Raising a 2-RDM bound without knowing the answer: 8 electrons in 7 orbitals of oxirane with its C1–O bond stretched to 1.60 Å

Oxirane (C₂H₄O, SMILES C1CO1, with its heavy atoms numbered from the left), with its C1–O bond stretched from 1.39 to 1.60 Å. Its heavy atoms lie in the xy plane. Bond lengths in Å: C1–H4, C1–H5 1.07. We keep 8 electrons in 7 localized RHF/6-31G* orbitals, and freeze the other 16. Filled in the mean field: 1 = sp(C1) − p(O), 2 = σ(C1–H4), 3 = σ(C1–H5), 4 = pz(O). Empty: 5 = σ*(C1–O), 6 = σ*(C1–H4), 7 = σ*(C1–H5).

H = Σ h_pq E_pq + ½ Σ (pq|rs)(E_pq E_rs − δ_qr E_ps), where E_pq = a_p†a_q + b_p†b_q, and a and b annihilate up and down electrons. Our bounds are for this finite model, defined by these rounded integrals, with h_pq = h_qp, (pq|rs) = (qp|rs) = (rs|pq) and all others zero. Repulsion integrals under 15 were replaced by their mean field. All energies are in millihartree.
h11 = −3635, h22 = −3419, h33 = −3419, h44 = −3471, h55 = −3262, h66 = −2473, h77 = −2473, h12 = −76, h13 = −76, h15 = 42, h16 = −35, h17 = −35, h23 = −109, h24 = −37, h25 = −83, h26 = −375, h27 = −61, h34 = 37, h35 = −83, h36 = −61, h37 = −375, h46 = 29, h47 = −29, h56 = −19, h57 = −19, h67 = 4
(11|11) = 616, (11|22) = 325, (11|33) = 325, (11|44) = 600, (11|55) = 541, (11|66) = 322, (11|77) = 322, (22|22) = 713, (22|33) = 404, (22|44) = 263, (22|55) = 439, (22|66) = 650, (22|77) = 411, (33|33) = 713, (33|44) = 263, (33|55) = 439, (33|66) = 411, (33|77) = 650, (44|44) = 761, (44|55) = 495, (44|66) = 262, (44|77) = 262, (55|55) = 604, (55|66) = 436, (55|77) = 436, (66|66) = 647, (66|77) = 415, (77|77) = 647
(14|14) = 29, (15|15) = 132, (25|25) = 29, (26|26) = 157, (27|27) = 21, (35|35) = 29, (36|36) = 21, (37|37) = 157, (45|45) = 18, (56|56) = 25, (57|57) = 25, (67|67) = 21
(11|12) = 15, (11|13) = 15, (11|15) = −95, (11|25) = 31, (11|26) = 57, (11|35) = 31, (11|37) = 57, (11|46) = −15, (11|47) = 15, (11|56) = 18, (11|57) = 18, (11|67) = −18, (22|15) = 92, (22|16) = 17, (22|35) = −16, (22|36) = 31, (22|37) = 97, (22|46) = 15, (22|57) = −29, (33|15) = 92, (33|17) = 17, (33|25) = −16, (33|26) = 97, (33|27) = 31, (33|47) = −15, (33|56) = −29, (44|15) = −150, (44|25) = 27, (44|26) = 33, (44|35) = 27, (44|37) = 33, (44|46) = −28, (44|47) = 28, (44|56) = 16, (44|57) = 16, (44|67) = −16, (55|25) = 23, (55|26) = 103, (55|35) = 23, (55|37) = 103, (55|67) = −23, (66|15) = 90, (66|16) = 15, (66|36) = 23, (66|37) = 101, (66|46) = 15, (66|57) = −22, (77|15) = 90, (77|17) = 15, (77|26) = 101, (77|27) = 23, (77|47) = −15, (77|56) = −22
(12|25) = 16, (13|35) = 16, (14|45) = −16, (15|26) = 33, (15|37) = 33, (25|56) = 23, (26|37) = 40, (27|67) = 17, (35|57) = 23, (36|67) = 17

We want a good lower bound on the energy E of the lowest singlet, and will compare with a trial state only at the end. The variational 2-RDM (two-electron reduced density matrix) lower bound, or bootstrap, is a semidefinite program. Its unknowns are the one- and two-body moments (expectation values), and it minimizes ⟨H⟩ under conditions that the true state meets. The moments that it finds, the minimizer, need not be those of any state. They can be taken real, and averaged over spin rotations. We start with the sum rules ⟨N⟩ = 8, ⟨E_pq N⟩ = 8⟨E_pq⟩ and ⟨S²⟩ = 0, and with ⟨O†O⟩ ≥ 0 for every O that removes two electrons (the P condition), adds two (Q) or moves one (G). At each step we try further conditions, going on to larger ones, up to a limit, if none gains much. We shortlist them by their results, and from that list keep the cheapest that gains at least nine tenths as much as the best.

For orbital 1, say, α1 = a1†a1, β1 = b1†b1, α1′ = 1 − α1, n1 = E11, m1 = 2 − n1, S1 is its spin, and z1, s1 and d1 project on zero, single and double occupation. Numbers are computed in floating point unless they are called proved. Proved bounds are rounded outwards. Unproved energies and gains can be off by 1 in their last digit, as we round them so that they add up. Working uses the printed numbers, an expectation value given without working uses the unrounded moments, and a 0 may be a small number rounded.

Step 1. P, Q and G give −16476.047. We show a few of the moments, rounded, in units of 10⁻⁴.
moment | meaning | minimizer
n5 | electrons in σ*(C1–O) | 342
m1 | holes in orbital 1 | 327
m2 | holes in σ(C1–H4) | 190
m1n5 | holes in orbital 1 times electrons in σ*(C1–O) | 627
m2n6 | holes in σ(C1–H4) times electrons in σ*(C1–H4) | 351
m3n7 | holes in σ(C1–H5) times electrons in σ*(C1–H5) | 351
S1·S5 | spin correlation of orbital 1 and σ*(C1–O) | −16
S2·S6 | spin correlation of σ(C1–H4) and σ*(C1–H4) | −10
S3·S7 | spin correlation of σ(C1–H5) and σ*(C1–H5) | −10
E51² | a pair from orbital 1 to σ*(C1–O) | −2360
E62² | a pair from σ(C1–H4) to σ*(C1–H4) | −1740
E73² | a pair from σ(C1–H5) to σ*(C1–H5) | −1740

Erdahl's T1 condition is ⟨O†O + OO†⟩ ≥ 0 for any sum O of products of three annihilators. The three-body terms cancel. T2 is like T1, but for products of a creator followed by two annihilators. The negative eigenvalues of the whole T1 matrix, over spin orbitals, add up to −891 in those units, with most weight on products of the orbitals 256 (6%), 357 (6%), 126 (6%) and 137 (6%). Those of T2 add up to −4450, led by 5†15 (3%), 1†26 (3%), 1†37 (3%) and 6†15 (3%).

To find the numbered tests, we scan thousands of simple inequalities at the minimizer, and pick a few that it breaks, favouring short ones with a large estimated gain.

(1) The spin of orbital 1 can couple to σ*(C1–O) only while that holds one electron, and S1·S5 is −¾ in a singlet and ¼ in a triplet. So S1·S5 ≥ −¾ s5.
⟨¾ s5 + S1·S5⟩ = ¾(15) + (−16) = −4.75, which is impossible.

(2) W = 3 S1·S5 + S2·S5 vanishes unless σ*(C1–O) has an unpaired electron. If only orbital 1 has one too, W ≥ −9/4, and if only 2 has, W ≥ −¾. If both have, W is 1 in the quartet and −1 ± ½√7 in the doublets. So, rounding down, W ≥ −(19/8) s5.
⟨(19/8) s5 + 3 S1·S5 + S2·S5⟩ = (19/8)(15) + 3(−16) + (−3) ≈ −15.4, which is impossible.

T2′ extends T2 by letting each of its two squares add its own single annihilators, on any of the same orbitals, to O. Braces limit O to some orbitals. Three sets in braces give the orbitals for each of O's three factors. Doublet or quartet limits O to that spin. We can ask that a few orbitals have a positive reduced density matrix, with only the electron numbers and spins that the other orbitals can complete. Its higher moments are new unknowns, shared with any other condition on those orbitals.
A condition's cost is its number of Lagrange multipliers: one for an equation or inequality, and r(r + 1)/2 for each spin block with r rows, which makes 3724 for P, Q and G. Its least eigenvalue is that of its matrix at the current minimizer, in the moments' units, with a row for each distinct product of operators. Its gain is the rise in the bound when we add it and solve again. A density matrix has a row for each allowed state. Higher moments are chosen to make the least eigenvalue as large as possible, even where kept conditions share them.
To search for good orbitals for a type of condition, we estimate the gains of many choices, solve with up to three of the most promising, and list the best. Other candidates may just take the orbitals of a numbered test. In all we solve with 16 conditions, and list 8.
condition | cost | least eigenvalue | gain
(2) alone | 1 | – | 0.053
density matrix of {1,5} | 15 | −0.85 | 0.078
T2′ on {1,5} | 81 | −3.4 | 0.078
density matrix of {1,2,5} | 105 | −0.88 | 0.206
T2 on {2,3,7}†{6}{2,3,6} | 141 | −17 | 0.263
density matrices of {1,4,5}, {2,3,6}, {2,3,7} and {3,6,7} | 420 | −1.2 | 0.838
doublet T2 on {2,3,7}†{2,3}{2,6,7} | 561 | −19 | 0.472
T1 on {2,3,5,6,7} | 875 | −19 | 1.492
We keep T1 on {2,3,5,6,7}, and the bound rises to −16474.555.

Step 2. From here on we mostly pick moments that have changed a lot, or that a test below depends on.
moment | meaning | last minimizer | minimizer
n5 | electrons in σ*(C1–O) | 342 | 337
m2m3 | holes in σ(C1–H4) times holes in σ(C1–H5) | 78 | 37
n6n7 | electrons in σ*(C1–H4) times electrons in σ*(C1–H5) | 64 | 25
E21 | an electron from orbital 1 to σ(C1–H4) | 24 | 33
E53E31 | electrons from σ(C1–H5) to σ*(C1–O) and from orbital 1 to σ(C1–H5) | −5 | −10

The negative eigenvalues of T1 add up to −372, led by 125 (10%), 135 (10%), 115 (6%) and 267 (6%). Those of T2 add up to −1975, led by 5†15 (4%), 6†15 (4%), 7†15 (4%) and 1†26 (3%).

(3) This tests the amplitude for moving an electron from orbital 1 to σ*(C1–O) with the T2 operators u = b5†a1a5 and v = b3†a3a5, writing (u,v) for ⟨u†v + vu†⟩.
(u,u) = ⟨α1α5β5′ + α1′α5′β5⟩ = ⟨½ n5 − d5 + ⅔ S1·S5⟩ = ½(337) − 159 + ⅔(−17) ≈ −1.8, which is already impossible
(v,v) = ⟨α3β3′α5 + α3′β3α5′⟩ = ⟨½ m3 − z3 + ⅔ S3·S5⟩ = ½(178) − 80 + ⅔(0) = 9
(u,v) = ⟨−a3†b5†b3a1⟩ = ⟨⅙ E51m3 − ⅓ E53E31⟩ = ⅙(2) − ⅓(−10) ≈ 3.7
For O = 4u − v, (O,O) = 16(−1.8) + 9 − 8(3.7) ≈ −49, which is impossible.

We solve with 25 conditions, and list 12.
condition | cost | least eigenvalue | gain
T2 on {3,5}†{5}{1,3} | 46 | −3.1 | 0.036
quartet T1 on {1,2,3,5,6,7} | 210 | −5.6 | 0.113
doublet T2 on {1,5}†{3,7}{1,5,7} | 253 | −10 | 0.070
density matrices of {1,2,6}, {1,3,7}, {1,5,6} and {1,5,7} | 420 | −0.69 | 0.259
T1 on {1,2,3,5,7} | 875 | −15 | 0.254
density matrix of {1,3,5,7} | 902 | −0.53 | 0.346
density matrices of {1,2,3,5} and {1,3,5,7} | 1804 | −0.54 | 0.497
T1 on {1,2,3,5,6,7} | 2695 | −20 | 0.672
quartet T2 on {1,2,3,5,7}†{1,3,5,6,7}{2,3,5,6,7} | 2850 | −19 | 0.584
T2′ on {1,2,3,5} | 2928 | −18 | 0.241
T2′ on {1,2,3,5,6,7}†{5,6}{1,2,3,5} | 6156 | −22 | 0.457
all of T1 | 6958 | −21 | 0.813
We keep all of T1, and the bound rises to −16473.742.

Step 3.
moment | meaning | last minimizer | minimizer
m1m2 | holes in orbital 1 times holes in σ(C1–H4) | 61 | 19
n5n6 | electrons in σ*(C1–O) times electrons in σ*(C1–H4) | 76 | 28
n5n7 | electrons in σ*(C1–O) times electrons in σ*(C1–H5) | 76 | 28
E12E65 | electrons from σ(C1–H4) to orbital 1 and from σ*(C1–O) to σ*(C1–H4) | −94 | −74
E13E75 | electrons from σ(C1–H5) to orbital 1 and from σ*(C1–O) to σ*(C1–H5) | −94 | −74

The negative eigenvalues of T2 add up to −220, led by 5†15 (4%), 6†26 (4%), 7†37 (4%) and 5†25 (4%).

The Brillouin conditions are ⟨[H, E_pq]⟩ = 0, which holds in any eigenstate.
We solve with 9 conditions, and list 7.
condition | cost | least eigenvalue | gain
Brillouin conditions | 21 | – | 0.000
T2′ on {1,2,5} | 606 | −0.25 | 0.003
density matrices of {1,2,3,5} and {2,3,5,6} | 1804 | −0.08 | 0.116
quartet T2 on {1,2,4,5,6,7}†{1,3,4,5,6,7}{2,3,4,5,6,7} | 8001 | −2.3 | 0.108
T2′ on {1,2,3,4,5} | 10455 | −2.9 | 0.079
T2′ on {1,2,3,5,6,7}†{1,2,5,7}{1,2,3,5,6,7} | 24480 | −9.8 | 0.346
T2′ on {1,2,3,5,6,7} | 30201 | −12 | 0.463
We keep T2′ on {1,2,3,5,6,7}, and the bound rises to −16473.279.

Step 4.
moment | meaning | last minimizer | minimizer
m2m3 | holes in σ(C1–H4) times holes in σ(C1–H5) | 27 | 13
n5n6 | electrons in σ*(C1–O) times electrons in σ*(C1–H4) | 28 | 16
n5n7 | electrons in σ*(C1–O) times electrons in σ*(C1–H5) | 28 | 16
E62E15 | electrons from σ(C1–H4) to σ*(C1–H4) and from σ*(C1–O) to orbital 1 | 146 | 138
E73E15 | electrons from σ(C1–H5) to σ*(C1–H5) and from σ*(C1–O) to orbital 1 | 146 | 138

The negative eigenvalues of T2 add up to −18, led by 6†26 (5%), 7†37 (5%), 4†14 (5%) and 4†15 (4%).

The stability condition is ⟨[O†, [H, O]]⟩ ≥ 0 for every combination O of the E_pq, which keeps N and S and so can't lower the energy.
We solve with 6 conditions, and list 5.
condition | cost | least eigenvalue | gain
Brillouin conditions | 21 | – | 0.009
density matrix of {2,3,4,7} | 902 | −0.01 | 0.001
stability condition | 1225 | – | 0.000
T2′ on {1,2,3,5,6,7}†{1,2,5,7}{1,2,3,5,6,7} | 24480 | 0 | 0.000
T2′ on {1,2,3,4,6,7} | 30201 | −0.65 | 0.006
The last addition has raised the gain of the Brillouin conditions from 0.000 to 0.009. We keep the Brillouin conditions, and the bound rises to −16473.270.

We stop here, as the conditions' gains have become small next to their total so far.

How much is still missing? The bound has risen by 2.777, while the sum of T2's negative eigenvalues, in units of 10⁻⁴, has gone from −4450 to −18. But that sum can't see what T2 itself misses, so a small one doesn't mean a small gap. To know, we need an upper bound.
A configuration lists the number of electrons in each orbital. The upper bound comes from a trial state, here the lowest singlet eigenvector, at −16473.171. Its main configurations, with their weights rounded down, are 2222000 96.7%, 0222200 1.3%, 2022020 0.69%, 2202002 0.69%, 1122110 0.08%, 1212101 0.08%. So the gap was 2.876 and is now 0.099, with 97% of it closed.

These four additions cost 38055. Leaving out each addition in turn would lose 0.000, 0.010, 0.472 and 0.009. So T1 on {2,3,5,6,7} could now be dropped. For comparison, P, Q and G would leave 0.571 with all of T1 at a cost of 6958, or 0.034 with all of T2′ at a cost of 74781.

For the conditions that we kept, the Lagrange multipliers write H as a constant plus terms with nonnegative expectation values (a sum-of-squares certificate, too long to print). Rounding them and the trial state, checking in exact arithmetic and rounding the result outwards proves −16473.271 ≤ E ≤ −16473.171.
Evaluating the certificate in the trial state shows where the remaining gap is, rounded so as to add up: 0.001 in P, 0.013 in Q, 0.028 in G, 0.008 in all of T1 and 0.049 in T2′ on {1,2,3,5,6,7}. The other conditions have under 0.001 each.